Lehmann's bounds on three ¹Σ⁺ and two ³Σ⁺ levels of BH⁴⁺ at R = 0.8 bohr

Two electrons move in the continuum around fixed nuclei: B and H are a distance R apart, where R = 0.8. In atomic units Ĥ = h₁ + h₂ + 1/r₁₂, with h = −∇²/2 − 5/r_B − 1/r_H. Energies omit the nuclear repulsion, 5/0.8 = 6.25. The point group is C∞v, of whose rotations about the z axis only multiples of 45° are used to sort the states. In each of the sectors ¹Σ⁺ (totally symmetric) and ³Σ⁺, the levels are E₀ ≤ E₁ ≤ …, with each multiplet counted once. Enclose the lowest few together.

Energy bounds are rounded outwards (lower ones and ρ down, upper ones up), and certified gaps are rounded up. Heights above E₀ and their percentages come from the printed bounds.

The states of h below −0.93 are counted by the eigenvalues above 1 of its Birman–Schwinger kernel. Expanding that in 1300 Sturmians, with a bound on the rest, shows that eigenvalue number 31 is at most 0.898, so there are only 30: 10×σ + 6×π + 3×δ + φ. Gaussian orbitals |i⟩ approximate those, and 3×π + 5×σ + δ more allow for correlation. Bounds on their residuals prove h ≥ Σ eᵢ|i⟩⟨i| − 0.93(1 − P), where P projects on all 43. These are the main ones used below, with their radius about the centre of charge, their mean inverse distance from each kind of centre (which shows where they sit) and their e:

orbital | √⟨r²⟩ | ⟨1/r_B⟩ | ⟨1/r_H⟩ | e
1σ | 0.367 | 5.00 | 1.27 | −13.760
2σ | 0.927 | 1.42 | 1.94 | −4.813
3σ | 1.24 | 1.31 | 0.71 | −3.812
4σ | 1.8 | 0.73 | 0.81 | −2.105
5σ | 2.2 | 0.64 | 0.75 | −2.062
6σ | 2.6 | 0.60 | 0.41 | −1.781

Without repulsion a configuration has its bare energy, the sum of its e. A state with an electron outside P is only known to lie above −13.760 − 0.93 = −14.690, a ceiling on every bound from these orbitals. Bazley's projection restores part of the repulsion: by Cauchy–Schwarz, 1/r₁₂ is at least the operator that is (Q r₁₂ Q)⁻¹ on a set Q of configurations and 0 elsewhere, so that replacement lowers every level.

Alone in Q, a configuration is lifted by 1/⟨r₁₂⟩, which is less than its true ⟨1/r₁₂⟩, while the others stay at their bare energies. The lowest few are:

sector | configuration | bare | ⟨r₁₂⟩ | bare + 1/⟨r₁₂⟩ | ⟨1/r₁₂⟩
¹Σ⁺ | (1σ)² | −13.760 − 13.760 = −27.520 | 0.4379 | −25.24 | 3.12
¹Σ⁺ | 1σ 2σ | −13.760 − 4.813 = −18.573 | 0.9420 | −17.51 | 1.43
¹Σ⁺ | 1σ 3σ | −13.760 − 3.812 = −17.572 | 1.125 | −16.68 | 1.25
¹Σ⁺ | 1σ 4σ | −13.760 − 2.105 = −15.865 | 1.727 | −15.29 | 0.732
¹Σ⁺ | 1σ 5σ | −13.760 − 2.062 = −15.822 | 2.117 | −15.35 | 0.634
³Σ⁺ | 1σ 2σ | −13.760 − 4.813 = −18.573 | 1.000 | −17.57 | 1.18
³Σ⁺ | 1σ 3σ | −13.760 − 3.812 = −17.572 | 1.154 | −16.71 | 1.03
³Σ⁺ | 1σ 4σ | −13.760 − 2.105 = −15.865 | 1.732 | −15.29 | 0.703
³Σ⁺ | 1σ 5σ | −13.760 − 2.062 = −15.822 | 2.124 | −15.35 | 0.585
³Σ⁺ | 1σ 6σ | −13.760 − 1.781 = −15.541 | 2.447 | −15.13 | 0.525

That projection supplies a ρ ≤ Eₙ. Take the lowest n Ritz functions ψ of K correlated Gaussians, with upper bounds λ and residuals r = (Ĥ − λ)ψ. If their matrix of (Ĥ − x)(Ĥ − ρ) has k negative eigenvalues, then at least k levels lie between x and ρ, so Eₙ₋ₖ > x. That is Lehmann's bound. Even with half its kinetic energy, h is certified to stay above −27. So with T the electrons' kinetic energy and any s > 0, Ĥ + c ≥ (T + s)/2 for c = 54 + s/2. Dividing the product by Ĥ + c gives a weighted bound, in which (ρ + c)μ takes the place of ‖r‖² when x is near λ, for a certified μ ≥ 2⟨r|(T + s)⁻¹|r⟩. For comparison, "one by one" estimates the gap from applying that to single functions from the top down, each taking as its ρ the better of the result for the level above and Bazley's bound on it.

¹Σ⁺ has 15·16/2 (σ⊗σ) + 9·10/2 (π⊗π) + 4·5/2 (δ⊗δ) + 1·2/2 (φ⊗φ) = 176 configurations. With Q made from the lowest orbitals:

orbitals | size of Q | E₀ ≥ | E₁ ≥ | E₂ ≥ | E₃ ≥
1 | 1 | −25.237 | −18.573 | −17.572 | −15.865
2 | 3 | −25.203 | −17.572 | −17.487 | −15.865
4 | 4 | −25.196 | −17.572 | −17.484 | −15.865
5 | 7 | −25.151 | −17.483 | −16.640 | −15.865
7 | 16 | −25.142 | −17.443 | −16.638 | −15.541
13 | 22 | −25.139 | −17.442 | −16.636 | −15.541
17 | 52 | −25.124 | −17.429 | −16.602 | −15.312
30 | 83 | −25.119 | −17.429 | −16.591 | −15.312
35 | 126 | −25.035 | −17.367 | −16.534 | −15.275
43 | 176 | −24.744 | −17.290 | −16.467 | −15.250

Take n = 3, ρ = −15.25, s = 20 and c = 64. In brackets is each Ritz value's gap to its weighted lower bound, with both rounded outwards:

K | λ₀ | λ₁ | λ₂ | seconds
12 | −24.474 (1.256) | −17.053 (7.705) | −16.294 (7.277) | 0.8
24 | −24.537 (0.180) | −17.209 (1.685) | −16.416 (1.351) | 1.5
48 | −24.549 (0.018) | −17.239 (0.215) | −16.433 (0.196) | 3.6
96 | −24.5510 (0.0017) | −17.243 (0.018) | −16.435 (0.025) | 8.8
192 | −24.55114 (0.00020) | −17.2438 (0.0021) | −16.4356 (0.0023) | 27
384 | −24.551159 (0.000025) | −17.24385 (0.00029) | −16.43566 (0.00037) | 100

At K = 384, the certified gaps compare with the estimates from the matrix's diagonal alone:

level | ‖r‖²/(ρ − λ) | unweighted gap | μ(ρ + c)/(ρ − λ) | weighted gap | one by one
E₀ | 4.06/9.301159 ≈ 0.44 | 0.45 | 4.51×10⁻⁶·48.75/9.301159 ≈ 2.4×10⁻⁵ | 0.000025 | 2.9×10⁻⁵
E₁ | 2.96/1.99385 ≈ 1.5 | 2.2 | 1.16×10⁻⁵·48.75/1.99385 ≈ 0.00028 | 0.00029 | 0.00068
E₂ | 3.46/1.18566 ≈ 2.9 | 2.3 | 8.78×10⁻⁶·48.75/1.18566 ≈ 0.00036 | 0.00037 | 0.00036

level | leading configurations (uncertified) | best enclosure | height above E₀
E₀ | (1σ)² 98% | [−24.551184, −24.551159] | —
E₁ | 1σ 2σ 96% | [−17.24414, −17.24385] | [7.307019, 7.307334] (±0.0022%)
E₂ | 1σ 3σ 94% | [−16.43603, −16.43566] | [8.115129, 8.115524] (±0.0024%)

³Σ⁺ has 15·14/2 (σ⊗σ) + 9·8/2 (π⊗π) + 4·3/2 (δ⊗δ) = 147 configurations. With Q made from the lowest orbitals:

orbitals | size of Q | E₀ ≥ | E₁ ≥ | E₂ ≥
2 | 1 | −17.574 | −17.572 | −15.865
5 | 3 | −17.567 | −16.696 | −15.865
7 | 10 | −17.540 | −16.693 | −15.541
13 | 13 | −17.539 | −16.692 | −15.541
17 | 39 | −17.530 | −16.666 | −15.327
30 | 63 | −17.529 | −16.658 | −15.327
35 | 102 | −17.492 | −16.621 | −15.299
43 | 147 | −17.454 | −16.593 | −15.287

Take n = 2, ρ = −15.287, s = 20 and c = 64. In brackets is each Ritz value's gap to its weighted lower bound, with both rounded outwards:

K | λ₀ | λ₁ | seconds
8 | −17.228 (7.619) | −16.441 (6.707) | 0.5
16 | −17.397 (2.300) | −16.556 (1.436) | 1.1
32 | −17.435 (0.257) | −16.581 (0.250) | 2.0
64 | −17.440 (0.023) | −16.5844 (0.0286) | 5.2
128 | −17.4413 (0.0023) | −16.5847 (0.0029) | 13
256 | −17.44136 (0.00033) | −16.58480 (0.00039) | 45

At K = 256, the certified gaps compare with the estimates from the matrix's diagonal alone:

level | ‖r‖²/(ρ − λ) | unweighted gap | μ(ρ + c)/(ρ − λ) | weighted gap | one by one
E₀ | 2.91/2.15436 ≈ 1.4 | 1.8 | 1.45×10⁻⁵·48.713/2.15436 ≈ 0.00033 | 0.00033 | 0.00080
E₁ | 3.20/1.29780 ≈ 2.5 | 2.2 | 1.02×10⁻⁵·48.713/1.29780 ≈ 0.00038 | 0.00039 | 0.00038

level | leading configurations (uncertified) | best enclosure | height above E₀
E₀ | 1σ 2σ 98% | [−17.44169, −17.44136] | —
E₁ | 1σ 3σ 97% | [−16.58519, −16.58480] | [0.85617, 0.85689] (±0.042%)